Free energy of the spin-½ Heisenberg antiferromagnet on the bilayer Lieb lattice at T = 3

The infinite bilayer Lieb lattice has sites A to F in each cell (x,y). The bonds are A–B, A–C, A–C(−1,0), A–E, A–E(0,−1), B–D, B–D(−1,0), B–F, B–F(0,−1), C–D, E–F and their translates, where a bare letter means cell 0. Each site has Pauli matrices σ = (X, Y, Z), and H is the sum of σᵢ·σⱼ over bonds. Bound f = −T ln tr e^(−H/T) per site.

Bounds are rounded outwards (lower ones down, upper ones up). Gaps and their scale Δ come from the printed numbers, and Δ is rounded up.

Cover the lattice with copies of a tile of N sites. The product of their Gibbs states gives Nf ≤ −T ln tr e^(−H_tile/T) + ⟨cut bonds⟩ (Gibbs–Bogoliubov). For a lower bound, put bonds related by H's symmetries in one class, and divide each coupling in the tile by the share of its class that the tiles keep. H is then the mean of that tiling's symmetric images, and as f is concave in H, Nf is at least the scaled tile's free energy.

The tile 1 = A, 2 = B, 3 = C, 4 = D, 5 = E, 6 = F has these levels.
total spin 0: the characteristic polynomial has the factor E³ + 15E² + 27E − 51, and the levels are −12.518, −5, −3.611, −1, 1.128
total spin 1: the characteristic polynomial has the factor E⁴ + 10E³ − 8E² − 138E + 7, and the levels are −9.241, −2 − √17, −5, −4.296, −3, 0.051, 1, −2 + √17, 3.486
total spin 2: −3, 1 (×2), 3, 5
total spin 3: 7
With them unrounded, the trace is e^(4.17) + 3e^(3.08) + 3e^(2.04) + 4e^(5/3) + 3e^(1.43) + … ≈ 232.3, and the cut bonds average zero, so f ≤ −2.7240. Scaling 1–3, 2–4, 1–5, 2–6 by 2 makes the trace e^(6.56) + 3e^(5.35) + 7e^(3) + 3e^(2.16) + 9e^(5/3) + … ≈ 1571, so f ≥ −3.6798.

These are the bounds from the most compact tiles found, with times that leave out that search.
N | bonds kept | f ≥ | f ≤ | time
6 | 7 of 11 | −3.6798 | −2.7240 | 0.03 s
12 | 16 of 22 | −3.3955 | −2.7973 | 3 s

Now order the sites by y, then x, then letter. Give each a shield, a few earlier sites, and let h be its bonds to earlier sites. By strong subadditivity, f is at least the mean over sites of ⟨h⟩ − T[S(site and shield) − S(shield)]. Each term alone is at least −T ln λmax(R), where R is e^(−h/T) traced over the site.
A has the earlier neighbours C(−1,0), E(0,−1), and R has eigenvalues 2.000, 3.214 (×3). Its shield then grows by D(−1,0), F(0,−1), E(1,−1), F(1,−1).
B has the earlier neighbours A, D(−1,0), F(0,−1), and R has eigenvalues 2.434 (×4), 4.431 (×4). Its shield then grows by F(1,−1), E(1,−1), F(−1,0).
C has the earlier neighbour A, and R = 2.434. Its shield then grows by E(1,−1), B, F(1,−1), E(2,−1), F(2,−1).
D has the earlier neighbours C, B, and R has eigenvalues 2.000, 3.214 (×3). Its shield then grows by F(1,−1), E(1,−1), F(2,−1), E(2,−1).
E has the earlier neighbour A, and R = 2.434. Its shield then grows by B, E(−1,0), F(−1,0), E(−2,0), C.
F has the earlier neighbours E, B, and R has eigenvalues 2.000, 3.214 (×3). Its shield then grows by F(−1,0), E(−1,0), F(−2,0), D.
So −(1/2) ln(3.214 × 4.431 × 2.434 × 3.214 × 2.434 × 3.214) gives f ≥ −3.39. The Markov entropy decomposition instead minimizes that mean over density matrices that agree wherever their images under H's symmetries overlap, with shields grown to k sites. Its gap to the best tiling's f ≤ −2.7973 is given relative to Δ = 1.04, the most that the best lower bound lets f lie below −T ln 2.
k | unknown averages | f ≥ | gap/Δ | time
1 | 8 | −3.3827 | 56% | 0.4 s
2 | 9 | −3.2386 | 42% | 0.2 s
3 | 33 | −3.1727 | 36% | 0.5 s
4 | 94 | −3.1395 | 33% | 1 s
5 | 432 | −3.1326 | 32% | 7 s
6 | 1533 | −3.1175 | 31% | 39 s

These are some uncertified averages in the density matrices that attain those bounds, with a dash where none of them holds the sites.
average | k = 1 | k = 2 | k = 6
⟨XX⟩ on A, B | −0.457 | −0.457 | −0.378
⟨XX⟩ on A, C | −0.451 | −0.427 | −0.366
⟨XX⟩ on C, D | −0.452 | −0.438 | −0.397
⟨ZZ⟩ on C(−1,0), E(0,−1) | 0.333 | 0.234 | 0.106
⟨ZZ⟩ on A, D(−1,0) | 0.333 | 0.288 | 0.170
⟨ZZ⟩ on A, E(1,−1) | – | −0.447 | −0.047

With translations as the only lattice symmetry, k = 4 gives −3.1484. For comparison, the high-temperature series −T ln 2 − (11/4)T⁻¹ − (11/6)T⁻² + (91/24)T⁻³ is no bound. It is set beside the bounds on f here.
T | k = 4 ≥ | tiles ≤ | series
12 | −8.560 | −8.492 | −8.557
6 | −4.666 | −4.518 | −4.651
3 | −3.140 | −2.797 | −3.059
3/2 | −2.914 | −2.270 | −2.564
3/4 | −2.996 | −2.184 | 1.542